Consistent marginals for the spin-(½, 1) XY chain

Each cell n ∈ ℤ has spins aₙ and bₙ of lengths ½ and 1 (ħ = 1), and

H = Σₙ [−aˣₙbˣₙ − bˣₙaˣₙ₊₁ − 0.25 (aʸₙbʸₙ + bʸₙaʸₙ₊₁)].

Bound the ground-state energy per cell, e, by requiring a cluster's density matrix to look translation invariant.

Gaps and percentages come from the printed, rounded numbers, unless stated otherwise.

On the consecutive sites a₁, b₁, a₂, b₂ (written a₁…b₂), sharing each term equally among its copies gives

K = −(1/2) (aˣ₁bˣ₁ + aˣ₂bˣ₂) − bˣ₁aˣ₂ − (1/8) (aʸ₁bʸ₁ + aʸ₂bʸ₂) − (1/4) bʸ₁aʸ₂,

whose translates add up to H. The sectors of K begin at −1.010498 for even parity of the number of steps down from all spins up and −1.010713 for odd. So e ≥ −1.01072 (bounds are verified and rounded outwards). Averaged over translations, the true state has the same reduced density matrix (marginal) on a₁b₁ and a₂b₂, and minimizing ⟨K⟩ under that condition raises the bound to −1.00816. To see what matters, each row below requires one more operator to have the same mean on all its copies in the cluster. Each was picked for its gain and simplicity, from up to 13 tried at that step. Any last rows that gained almost nothing are left out.

operator | copies' means in the previous optimal density matrix | e ≥ | part of the full gain so far
(bˣₙ)² | 0.991, 0.999 | −1.00941 | 51%
aˣₙbˣₙ | 0.497, 0.493 | −1.00816 | 100%

The multipliers of these conditions add terms that cancel between translates. Rounded, they give the certificate

K′ = −0.05 aˣ₁bˣ₁ − 0.95 aˣ₂bˣ₂ − bˣ₁aˣ₂ − 0.125 aʸ₁bʸ₁ − 0.125 aʸ₂bʸ₂ − 0.25 bʸ₁aʸ₂ − 0.45 (bˣ₁)² + 0.45 (bˣ₂)².

The sectors of K′ begin at −1.007994 for even parity and −1.008182 for odd. So e ≥ −1.00819. The last row's −1.00816 uses the multipliers before rounding, in a separate certificate.

On b₁…b₃, equal shares give −1.009193, and equal marginals on b₁a₂b₂ and b₂a₃b₃ give −1.007900.

operator | copies' means in the previous optimal density matrix | e ≥ | part of the full gain so far | lost if only this row is dropped (from unrounded values)
aᶻₙbᶻₙ | −0.031, −0.041 | −1.009100 | 7% | 60%
(bˣₙ)² | 0.996, 0.995, 0.997 | −1.008696 | 38% | 84%
bʸₙaʸₙ₊₁ | 0.044, 0.025 | −1.007939 | 97% | 59%
bᶻₙbᶻₙ₊₁ | −0.001, −0.005 | −1.007932 | 98% | 0.5%

Rounded, the multipliers of these conditions give

K″ = −0.5 aˣ₂bˣ₂ − 0.5 aˣ₃bˣ₃ − 0.5 bˣ₁aˣ₂ − 0.5 bˣ₂aˣ₃ − 0.125 aʸ₂bʸ₂ − 0.125 aʸ₃bʸ₃ − 0.06 bʸ₁aʸ₂ − 0.19 bʸ₂aʸ₃ + 0.06 aᶻ₂bᶻ₂ − 0.06 aᶻ₃bᶻ₃ + 0.24 (bˣ₁)² − 0.48 (bˣ₂)² + 0.24 (bˣ₃)².

The multiplier of bᶻₙbᶻₙ₊₁ rounds to zero. The sectors of K″ begin at −1.007949 for even parity and −1.007941 for odd. So e ≥ −1.007949. The last row's −1.007932 uses the multipliers before rounding, and the full −1.007900 uses all the conditions, in separate certificates.

Matrix-product states of bond dimension χ give e ≤ −1.007881 (χ = 2) and −1.007885 (χ = 4 to 32). The best product state found has −1.000000, so the correlation energy is about 0.007885. The table's three lower bounds impose no condition, equal means for the terms of H, and equal marginals. The gap from the third to −1.007885 is given relative to the correlation energy.

best cluster tried of each length | states | no condition | terms of H | marginals | gap | time
b₁a₂b₂ | 18 | −1.0106 | −1.0106 | −1.0106 | 34% | 0.02 s
a₁…b₂ | 36 | −1.01072 | −1.0094 | −1.00816 | 3.5% | 0.02 s
b₁…b₃ | 108 | −1.009193 | −1.00821 | −1.007900 | 0.19% | 0.08 s
a₁…b₃ | 216 | −1.0097 | −1.007907 | −1.007887 | 0.025% | 0.3 s

Hence −1.007887 ≤ e ≤ −1.007885. The lower bound comes from the marginals on a₁…b₃, by a separate certificate that is not printed.

uncertified mean | optimum on 4 spins | on 6 | trial state
aˣₙbˣₙ | 0.496 | 0.496 | 0.496
bˣₙaˣₙ₊₁ | 0.496 | 0.496 | 0.496
aʸₙbʸₙ | 0.034 | 0.032 | 0.032
bʸₙaʸₙ₊₁ | 0.034 | 0.032 | 0.032
(bˣₙ)² | 0.996 | 0.996 | 0.996

The optimum has entropy under 0.01 bits on a₁…b₂ but 1.04 on a₁b₁, a drop that no translation-invariant state can have. On a₁…b₃ the drop is 0.039 bits.

With coefficient g on O = aʸₙbʸₙ + bʸₙaʸₙ₊₁, equal marginals within a₁…b₃ and freshly optimized trial states with χ ≤ 16 give:

g | e ≥ | e ≤ | product state | gap | ⟨O⟩ at the optimum | in the trial state
−0.125 | −1.001958 | −1.001957 | −1.000000 | 0.051% | 0.031 | 0.031
−0.25 | −1.007887 | −1.007885 | −1.000000 | 0.025% | 0.064 | 0.064
−0.375 | −1.017970 | −1.017954 | −1.000000 | 0.089% | 0.098 | 0.098
−0.5 | −1.03260 | −1.03248 | −1.00000 | 0.37% | 0.137 | 0.135
−0.75 | −1.0802 | −1.0774 | −1.0000 | 3.6% | 0.260 | 0.231